Is there a gap in a qutrit chain with the move 02 ↔ 11?

Each site of an infinite chain has the states |0⟩, |1⟩, |2⟩, and H = Σhᵢ, where hᵢ acts on 2 consecutive sites as P₁ + (1/2)P₂, with orthogonal projectors on
P₁: |02⟩ − |11⟩
P₂: the span of |10⟩, |21⟩, |22⟩
Bound Δ, the infimum of the positive spectrum over all finite defects and domain walls between zero-energy states.

All bounds are rounded outwards (lower ones down, upper ones up). The percentage width comes from the printed bounds.

The moves conserve the count N(1) + 2N(2). Up to period 3, the repeating patterns on which no term acts are 0 and 012.

Upper bounds. H maps a finite defect in such patterns only to other shapes and positions of it, and any positive level among these is at least Δ. A search of thousands of defects for low levels gave these examples:
- …000 201 000… and …000 1101 000… form a closed class, which stays in place. On it 2H = [[2,−1], [−1,3]]. Here the lowest level is (5 − √5)/4 ≤ 0.6910.
- …000 1 000… cannot move. On it H = 1/2.
- …000 2 000… and …000 11 000… form a closed class, which stays in place. On it 2H = [[1,−1], [−1,2]]. Here the lowest level is (3 − √5)/4 ≤ 0.190984.

On 3 sites, h₁+h₂ splits the strings on which it acts into connected classes:
002 011: [[1,−1], [−1,1]]/2, eigenvalues 0, 1
010 (and 6 more with this spectrum): 1/2
020 110 (and 2 more with this spectrum): [[1,−1], [−1,2]]/2, characteristic polynomial 4x² − 6x + 1, eigenvalues (3 − √5)/4, (3 + √5)/4
021 102 111: [[2,0,−1], [0,2,−1], [−1,−1,2]]/2, characteristic polynomial (x − 1)(2x² − 4x + 1), eigenvalues (2 − √2)/2, 1, (2 + √2)/2
210 (and 2 more with this spectrum): 1

A short certificate, checked exactly, is M = 0.75{h₁,h₂} + 0.25{h₂,h₃} + {h₁,h₃} + ΣᵢΣ_P aᵢ(P) g(P) Pᵢ ≥ 0, where h = Σg(P) P:
projector | g | a₁, a₂, a₃ | g − Σa
P₁ | 1 | 0.55, 0.24, 0.06 | 0.15
P₂ | 1/2 | 0.01, 0.27, 0.07 | 0.15
The anticommutators have total weight 1 at each distance up to 2, as in H², and farther terms commute and have products ≥ 0. So the translates of M add up to at most H² − 0.15H, and Δ ≥ 0.15.

Lower bounds. Let εₘ be the least nonzero level of m consecutive terms with open ends. Terms more than 1 apart commute, so their products are ≥ 0, and ‖h‖ ≤ 1. Squaring the block and adding its translates, as Knabe did, then gives Δ ≥ (mεₘ − 1)/(m − 1). Gosset and Mozgunov's weights j(m + 1 − j) on the terms give (28/27)(ε₆ − 3/28) at m = 6. More flexibly, a semidefinite program makes Σᵢⱼhᵢhⱼ/(m − |i − j|) − γΣhᵢ/m + Y⊗1 − 1⊗Y ≥ 0 on the block, where Y acts on the excited states of m − 1 terms, within each class of strings that they connect. Over all translates Y cancels and only distant products are missing, so H² ≥ γH and Δ ≥ γ.
m | largest matrix | εₘ ≥ | in the class of | Knabe | Gosset–Mozgunov | unknowns in Y | γ | seconds
2 | 3 | 0.1909 | 020 | none | none | 4 | fails (≈ −0.16) | 0.03
3 | 5 | 0.1909 | 0020 | none | none | 26 | 0.190982 | 0.2
4 | 8 | 0.1909 | 00020 | none | none | – | not run | 0.06
5 | 13 | 0.1909 | 000020 | none | 0.0525 | – | not run | 0.1
6 | 21 | 0.1909 | 0000020 | 0.0290 | 0.0868 | – | not run | 0.5

What mattered at m = 3. Each version of that inequality is limited by a worst block state (uncertified), whose products at distance 0, 1, … add up to about the best γ, in units of its energy. With Y = 0 it has 17, 55, 28% of its energy on successive terms (averaged over degenerate states), whereas Y forces equal shares.
version | % of its energy in the leading parts of h | products by distance | γ
Y = 0 | P₂: 66, P₁: 34 | 0.671, −0.712, ≈0 | none
no products beyond distance 1 | P₂: 68, P₁: 32 | 0.662, −0.823 | none
full | P₂: 72, P₁: 28 | 0.638, −0.447, ≈0 | 0.190982

So 0.190982 ≤ Δ ≤ 0.190984, a width of 0.0010% of the upper bound.